Casimir bounds for V₁₁ as an 11-site fragment of the face-centred cubic lattice

Sites 1, 4, 5, 7, 11 are V³⁺ (s = 1); sites 2, 3, 6, 8, 9, 10 are V⁴⁺ (s = 1/2). H = Σ J Sᵢ·Sⱼ over 22 bonds (model values, cm⁻¹):
J = 100 on 2–3, 2–6, 2–8, 3–8, 6–9, 6–10, 8–10, 9–10
J = 40 on 1–2, 1–3, 2–7, 3–4, 3–7, 4–8, 5–6, 5–9, 6–7, 7–8, 7–9, 7–10, 9–11, 10–11
Bound E₀, the lowest of its 15,552 energies, by splitting H into solvable pieces.

Bounds, including those in the coupled state's steps, are rounded outwards (lower ones down, upper ones up). Gaps, the slack and its shares come from the printed numbers.

If H is a sum of pieces, E₀ is at least the sum of their lowest eigenvalues. S(A) sums the spins on the sites A, so S(A)² = Σ s(s+1) + 2Σ Sᵢ·Sⱼ. Two such spins of sizes a and b, coupled to c (written a ⊗ b → c), have S(A)·S(B) = [c(c+1) − a(a+1) − b(b+1)]/2. Images are under the 4 symmetries generated by (1 5)(2 6)(3 9)(4 11)(8 10) and (1 4)(2 8)(5 11)(6 10).

Minimizing each bond, E₀ ≥ −14×40×(1/2)×(1 + 1) − 8×100×(1/2)×(1/2 + 1) = −1160. That would need S₂·S(1,3,6,7,8) = −2×1 − 3×0.75 = −4.25, below its minimum −2.25.

A star is a site with some of its neighbours. A linear program shares the couplings among stars:
  40 S₂·S(1,3,6,7,8) ≥ −40×(1/2)×(7/2 + 1) = −90; likewise S₆·S(2,5,7,9,10), S₈·S(2,3,4,7,10) and S₁₀·S(6,7,8,9,11)
  40 S₃·S(1,2,4,7,8) ≥ −40×(1/2)×(4 + 1) = −100; likewise S₉·S(5,6,7,10,11)
  10 S₂·S(3,6,8) ≥ −10×(1/2)×(3/2 + 1) = −12.5; likewise S₆·S(2,9,10), S₈·S(2,3,10) and S₁₀·S(6,8,9)
  10 S₃·S(2,8) ≥ −10×(1/2)×(1 + 1) = −10; likewise S₉·S(6,10)
Pairs in several pieces get their full J: 2×40 + 2×10 = 100 on 2–3, 2–6, 2–8 (and pairs equivalent by symmetry). So E₀ ≥ −4×90 − 2×100 − 4×12.5 − 2×10 = −630. No weights do better: ⟨Sᵢ·Sⱼ⟩ = −0.5 on 1–2, 1–3, 2–3, 2–6, 2–7, 3–4, 3–7, 3–8, 4–8, 5–6, 5–9, 6–7, 6–9, 7–8, 7–9, 7–10, 8–10, 9–10, 9–11, 10–11; −0.25 on 2–8, 6–10 obeys all such inequalities at this energy. But it makes S(2,3,7,8)² = 4.25 + 2×(−5×0.5 − 0.25) = −1.25, below its minimum 0.75.

Adding triangles and tetrahedra:
  30 S₂·S(1,3,6,8) ≥ −30×(1/2)×(5/2 + 1) = −52.5; likewise S₆·S(2,5,9,10), S₈·S(2,3,4,10) and S₁₀·S(6,8,9,11)
  10 S₂·S(1,3,6) ≥ −10×(1/2)×(2 + 1) = −15; likewise S₆·S(2,5,9), S₈·S(3,4,10) and S₁₀·S(8,9,11)
  20 S(2,3,7,8)² ≥ 20×(1/2)×(3/2) = 15; likewise S(6,7,9,10)²
  20 S₃·S(1,2,4) ≥ −20×(1/2)×(5/2 + 1) = −35; likewise S₃·S(1,4,8), S₉·S(5,6,11) and S₉·S(5,10,11)
  20 S₂·S₆ ≥ −20×(1/2)×(1/2 + 1) = −15; likewise S₈·S₁₀
Pairs in several pieces get their full J: 30 + 10 = 40 on 1–2; 2×20 = 40 on 1–3; 40 + 30 + 20 + 10 = 100 on 2–3; 2×30 + 20 + 2×10 = 100 on 2–6; 40 + 2×30 = 100 on 2–8 (and pairs equivalent by symmetry). Subtract the squares' s(s+1) terms, 120×0.75 + 40×2 = 170. So E₀ ≥ −4×52.5 − 4×15 + 2×15 − 4×35 − 2×15 − 170 = −580. Bicliques such as S(2,3)·S(1,7,8) gain nothing.

S(A)², S(B)² and S(A)·S(B) commute, so mixed pieces are solvable too, bonded or not:
  13.2 S₂·S(1,3,6,7,8) + 1.3 S(1,3,6,7,8)² is least at 1/2 ⊗ 5/2 → 2: 13.2×(−1.75) + 1.3×8.75 = −11.725 [4 images]
  6 S(2,3)·S(1,6,7,8) + 11.4 S(2,3)² + 0.1 S(1,6,7,8)² is least at 1 ⊗ 3 → 2: 6×(−4) + 11.4×2 + 0.1×12 = 0 [4 images]
  22.8 S₃·S(1,2,4,7,8) + 1.6 S(1,2,4,7,8)² is least at 1/2 ⊗ 3 → 5/2: 22.8×(−2) + 1.6×12 = −26.4 [2 images]
  −6 S₁·S(2,6,7,8) + 2 S(2,6,7,8)² is least at 1 ⊗ 3/2 → 5/2: −6×1.5 + 2×3.75 = −1.5 [4 images]
  16 S₂·S(1,3,6,8) + 1.6 S(1,3,6,8)² is least at 1/2 ⊗ 5/2 → 2: 16×(−1.75) + 1.6×8.75 = −14 [4 images]
  5.4 S(2,3)·S(1,6,8) + 8.1 S(2,3)² is least at 1 ⊗ 2 → 1: 5.4×(−3) + 8.1×2 = 0 [4 images]
  −3.2 S(1,2)·S(4,8) + 1.1 S(1,2)² + 1.1 S(4,8)² is least at 1/2 ⊗ 1/2 → 1: −3.2×0.25 + 1.1×0.75 + 1.1×0.75 = 0.85 [2 images]
  −8.2 S₃·S(2,6,10) + 2.7 S(2,6,10)² is least at 1/2 ⊗ 1/2 → 1: −8.2×0.25 + 2.7×0.75 = −0.025 [4 images]
  −0.8 S₂·S₉ ≥ −0.8×(1/2)×(1/2) = −0.2; likewise S₃·S₆, S₃·S₁₀ and S₈·S₉
  −30.8 S₂·S₁₀ ≥ −30.8×(1/2)×(1/2) = −7.7; likewise S₆·S₈
Pairs in several pieces get their full J: 16 + 13.2 + 6 + 5.4 + 3.2 + 2.2 − 6 = 40 on 1–2; 22.8 + 6 + 5.4 + 3.2 + 2.6 = 40 on 1–3; 3.2 − 3.2 = 0 on 1–4; 3.2 + 2.6 + 0.2 − 6 = 0 on 1–6, 1–7; 2×3.2 + 2.6 + 0.2 − 3.2 − 6 = 0 on 1–8; 2×22.8 + 16.2 + 16 + 13.2 + 6 + 5.4 + 3.2 + 2.6 − 8.2 = 100 on 2–3; 2×16 + 2×13.2 + 2×6 + 4×5.4 + 2×4 = 100 on 2–6; 13.2 + 6 + 3×4 + 3.2 + 2×2.6 + 2×0.2 = 40 on 2–7; 2×16 + 2×13.2 + 2×6 + 4×5.4 + 2×4 + 3.2 − 3.2 = 100 on 2–8; 6 + 5.4 + 3.2 + 2.6 − 0.8 − 2×8.2 = 0 on 2–9; 2×5.4 + 2×4 + 2×3.2 + 2×2.6 + 2×0.2 − 30.8 = 0 on 2–10; 22.8 + 2×6 + 2×2.6 = 40 on 3–7 (and pairs equivalent by symmetry). Subtract the squares' s(s+1) terms, 258.8×0.75 + 39.6×2 = 273.3. So E₀ ≥ −4×11.725 − 2×26.4 − 4×1.5 − 4×14 + 2×0.85 − 4×0.025 − 4×0.2 − 2×7.7 − 273.3 = −449.6.

Any state's mean energy bounds E₀ from above. A collinear state with 3, 6, 8, 9 down frustrates 1–2, 2–7, 3–8, 6–9, 7–10, 10–11 and gives −6×25 − 10×20 + 4×20 + 2×25 = −220. In a coupled state Sᵢ acts as gᵢS(A) (projection theorem), with g = 1 at first. Joining A to B adds the energy K times the product S(A)·S(B), where K = Σ J gᵢgⱼ over the bonds between them:
  Align S(1,4,7) to 3: g = 1/3.
  Align S(2,10) to 1: g = 1/2.
  Align S(5,11) to 2: g = 1/2.
  Align S(6,8) to 1: g = 1/2.
  S(2,10) with S(6,8), 1 ⊗ 1 → 0: product (0 − 2 − 2)/2 = −2, K = 4×100×(1/2)×(1/2) = 100, energy −200.
  S(1,4,7) with S₃, 3 ⊗ 1/2 → 5/2: product (8.75 − 12 − 0.75)/2 = −2, K = 3×40×(1/3) = 40, energy −80; g scales by (12 − 2)/8.75 = 8/7 and −1/7.
  S(1,3,4,7) with S(5,11), 5/2 ⊗ 2 → 9/2: product (24.75 − 8.75 − 6)/2 = 5, K = 0, energy 0; g scales by (8.75 + 5)/24.75 = 5/9 and 4/9.
  S(1,3,4,5,7,11) with S₉, 9/2 ⊗ 1/2 → 4: product (20 − 24.75 − 0.75)/2 = −2.75, K = 2×40×(2/9) + 40×(40/189) = 4960/189, energy < −72.16.
So E₀ ≤ −200 − 80 − 72.16 = −352.16, with S = 4 carried by S(1,3,4,5,7,9,11).

method | certified E₀ | relative gap to −380.39
22 bonds | ≥ −1160.00 | 205%
+ 217 stars | ≥ −630.00 | 66%
+ 16 triangles and tetrahedra | ≥ −580.00 | 52%
+ 33 bicliques | ≥ −580.00 | 52%
34 pieces as above | ≥ −449.60 | 18%
best mixed pieces found on pairs, ≤ 6 connected sites, stars or bicliques (0.1 s) | ≥ −445.66 | 17%
SDP, ⟨O†O⟩ ≥ 0 for O linear in the spins (18 moments, <0.1 s) | ≥ −675.58 | 78%
SDP, O quadratic (352 moments, 0.4 s) | ≥ −395.50 | 4.0%
collinear | ≤ −220.00 | 42%
coupled | ≤ −352.16 | 7.4%
diagonalization (blocks ≤ 730, 0.4 s) | −380.40 to −380.39 | 0

Uncertified ⟨Sᵢ·Sⱼ⟩, averaged over images, in the ground state (coupled state in brackets): −0.392 (0.000) on 1–2, −0.538 (−0.639) on 1–3, −0.020 (0.000) on 2–3, −0.437 (−0.500) on 2–6, −0.065 (0.000) on 2–7, −0.375 (−0.500) on 2–8, −0.635 (−0.624) on 3–7. The last split's slack, −380.39 + 449.6 = 69.21, divides among its pieces by how far their means in that state (from unrounded correlations) exceed their minima:
piece | mean | minimum | share with images
13.2 S₂·S(1,3,6,7,8) + 1.3 S(1,3,6,7,8)² | −8.5 | −11.725 | 19%
6 S(2,3)·S(1,6,7,8) + 11.4 S(2,3)² + 0.1 S(1,6,7,8)² | 2.95 | 0 | 17%
5.4 S(2,3)·S(1,6,8) + 8.1 S(2,3)² | 2.56 | 0 | 15%
−8.2 S₃·S(2,6,10) + 2.7 S(2,6,10)² | 2.34 | −0.025 | 14%
−6 S₁·S(2,6,7,8) + 2 S(2,6,7,8)² | 0.6 | −1.5 | 12%
16 S₂·S(1,3,6,8) + 1.6 S(1,3,6,8)² | −12.25 | −14 | 10%
−3.2 S(1,2)·S(4,8) + 1.1 S(1,2)² + 1.1 S(4,8)² | 3.4 | 0.85 | 7%
22.8 S₃·S(1,2,4,7,8) + 1.6 S(1,2,4,7,8)² | −25.2 | −26.4 | 3%
−30.8 S₂·S₁₀ | −7.00 | −7.7 | 2%
−0.8 S₂·S₉ | −0.04 | −0.2 | 1%

Diagonalization finds S = 3 for the ground state, not the coupled state's 4. It puts other total spins, led by 2, above −375.54, so at least 4.85 cm⁻¹ higher.